Cutting a C₂₂H₁₆ hydrocarbon with four hexagons into fragments: lower bounds in the Hubbard model

The molecule is C₂₂H₁₆, with the SMILES C=Cc1ccc2cc3c(C=C)c4ccccc4cc3cc2c1. Its 22 carbons, numbered in that order, have one π orbital each, and the 25 bonds are 1–2–…–11, 12–13–…–22, 3–22, 6–21, 8–19, 9–12 and 12–17. The Hamiltonian is H = −t Σ hᵢⱼ + U Σ nᵢ↑nᵢ↓, where hᵢⱼ = Σσ (c†ᵢσ cⱼσ + h.c.) hops along a bond. Here t = 1 and U = 12, so energies are in units of t.

We bound E₀, the lowest energy of this finite lattice model with 22 π electrons, using interacting pieces of at most six atoms.

Bounds are rounded outwards (lower ones down, upper ones up). Gaps and percentages come from the printed numbers.

From above, the best determinant found, which breaks spin symmetry with |n↑ − n↓| up to 0.99, gives −4.125 and a matrix-product state of bond dimension 300 gives E₀ ≤ −5.419, with a hopping energy of −10.6. For a lower bound, put xᵢ = nᵢ − 1 and qᵢ = xᵢ²/2. Since Σxᵢ = 0, the on-site terms equal 12Σqᵢ. If H is cut into pieces, E₀ is at least the sum of their lowest eigenvalues, each taken over all electron numbers N and spins S (Anderson's bound).

Start with the bonds. Each term is shared equally among those of the 25 pieces that contain it. Like pieces share a row.

piece | how many | N, S | energy ≥
−h₁₂ + 12q₁ + 6q₂ | 2 | 2, 0 | −0.4245
−h₂₃ + 6q₂ + 4q₃ | 14 | 2, 0 | −0.7016
−h₄₅ + 6(q₄ + q₅) | 4 | 2, 0 | −0.6056
−h₆,₂₁ + 4(q₆ + q₂₁) | 5 | 2, 0 | −0.8285

So E₀ ≥ −2×0.4245 − 14×0.7016 − 4×0.6056 − 5×0.8285 = −17.2363. The pieces' ground states disagree: ⟨q₂⟩ is 0.022 in {1, 2} but 0.055 in {2, 3} (the trial state has 0.018). Moving a little of a term to the piece where it contributes the higher energy raises the sum.

The next table tunes the shares, then adds a free-electron piece that spans the whole graph (its minimum is −Σ|one-electron levels|), and then lets overlapping pieces trade terms Sᵢ·Sⱼ, xᵢxⱼ and longer hops that cancel in the sum. A piece that lies inside a larger one is dropped. A linking piece is a bond that those rings miss, with its neighbours if that makes at most six.

pieces | how many | atoms in each | equal | tuned | free piece | trades | gap/hopping energy | seconds
bonds | 25 | 2 | −17.24 | −16.82 | −16.65 | −16.65 | 106% | 5.0
stars (an atom and its neighbours) | 20 | 3–4 | −9.22 | −6.70 | −6.70 | −6.62 | 11% | 12
connected triples | 36 | 3 | −10.43 | −8.18 | −8.18 | −8.14 | 26% | 16
hexagons with linking pieces | 6 | 5–6 | −7.30 | −6.91 | −6.91 | −6.84 | 13% | 25
connected sets of four | 60 | 4 | −9.87 | −6.54 | −6.54 | −6.26 | 7.9% | 190
bonds with all their neighbours | 23 | 4–6 | −8.68 | −6.11 | −6.11 | −5.95 | 5.0% | 97

For the bonds with all their neighbours, the three steps remove 79%, 0% and 5% of the equal shares' gap. The stars end above the hexagons with linking pieces, although the latter have up to six atoms.

Here is a whole certificate on the hexagons with linking pieces, with the shares from the column “tuned” rounded. A piece's slack is its mean in the trial state less its bound.

piece | copies | N, S | energy ≥ | slack
−(h₁₂ + h₂₃) − 0.6h₃₄ − 0.5h₃,₂₂ + 12(q₁ + q₂) + 12.3q₃ + 1.4q₄ | 1 | 5, 1/2 | −0.746 | 0.055
−0.4h₃₄ − 0.5h₃,₂₂ − (h₄₅ + h₅₆ + h₂₁,₂₂) − 0.6h₆,₂₁ − 0.3q₃ + 10.6q₄ + 12(q₅ + q₂₂) + 6.4q₆ + 6.9q₂₁ | 1 | 5, 1/2 or 7, 1/2 | −1.271 | 0.315
−(h₆₇ + h₇₈ + h₁₉,₂₀ + h₂₀,₂₁) − 0.4h₆,₂₁ − 0.5h₈,₁₉ + 5.6q₆ + 12(q₇ + q₂₀) + 6q₈ + 5.9q₁₉ + 5.1q₂₁ | 1 | 6, 0 | −1.485 | 0.415
−0.7h₈₉ − (h₉,₁₀ + h₁₀,₁₁) − 0.8h₉,₁₂ + 0.7q₈ + 12.2q₉ + 12(q₁₀ + q₁₁) + 2.2q₁₂ | 1 | 5, 1/2 | −0.945 | 0.148
−0.3h₈₉ − 0.5h₈,₁₉ − 0.2h₉,₁₂ − 0.4h₁₂,₁₇ − (h₁₇,₁₈ + h₁₈,₁₉) + 5.3q₈ − 0.2q₉ + 3.4q₁₂ + 5.5q₁₇ + 12q₁₈ + 6.1q₁₉ | 1 | 6, 0 | −1.018 | 0.333
−(h₁₂,₁₃ + h₁₃,₁₄ + h₁₄,₁₅ + h₁₅,₁₆ + h₁₆,₁₇) − 0.6h₁₂,₁₇ + 6.4q₁₂ + 12(q₁₃ + q₁₄ + q₁₅ + q₁₆) + 6.5q₁₇ | 1 | 6, 0 | −1.481 | 0.260

So E₀ ≥ −0.746 − 1.271 − 1.485 − 0.945 − 1.018 − 1.481 = −6.946. The slacks add up to 1.526, which is this certificate's gap up to rounding, and 27% of that lies in the piece on {6, 7, 8, 19, 20, 21}. The best entry in the table of all the cuts gives −5.95 ≤ E₀ ≤ −5.419.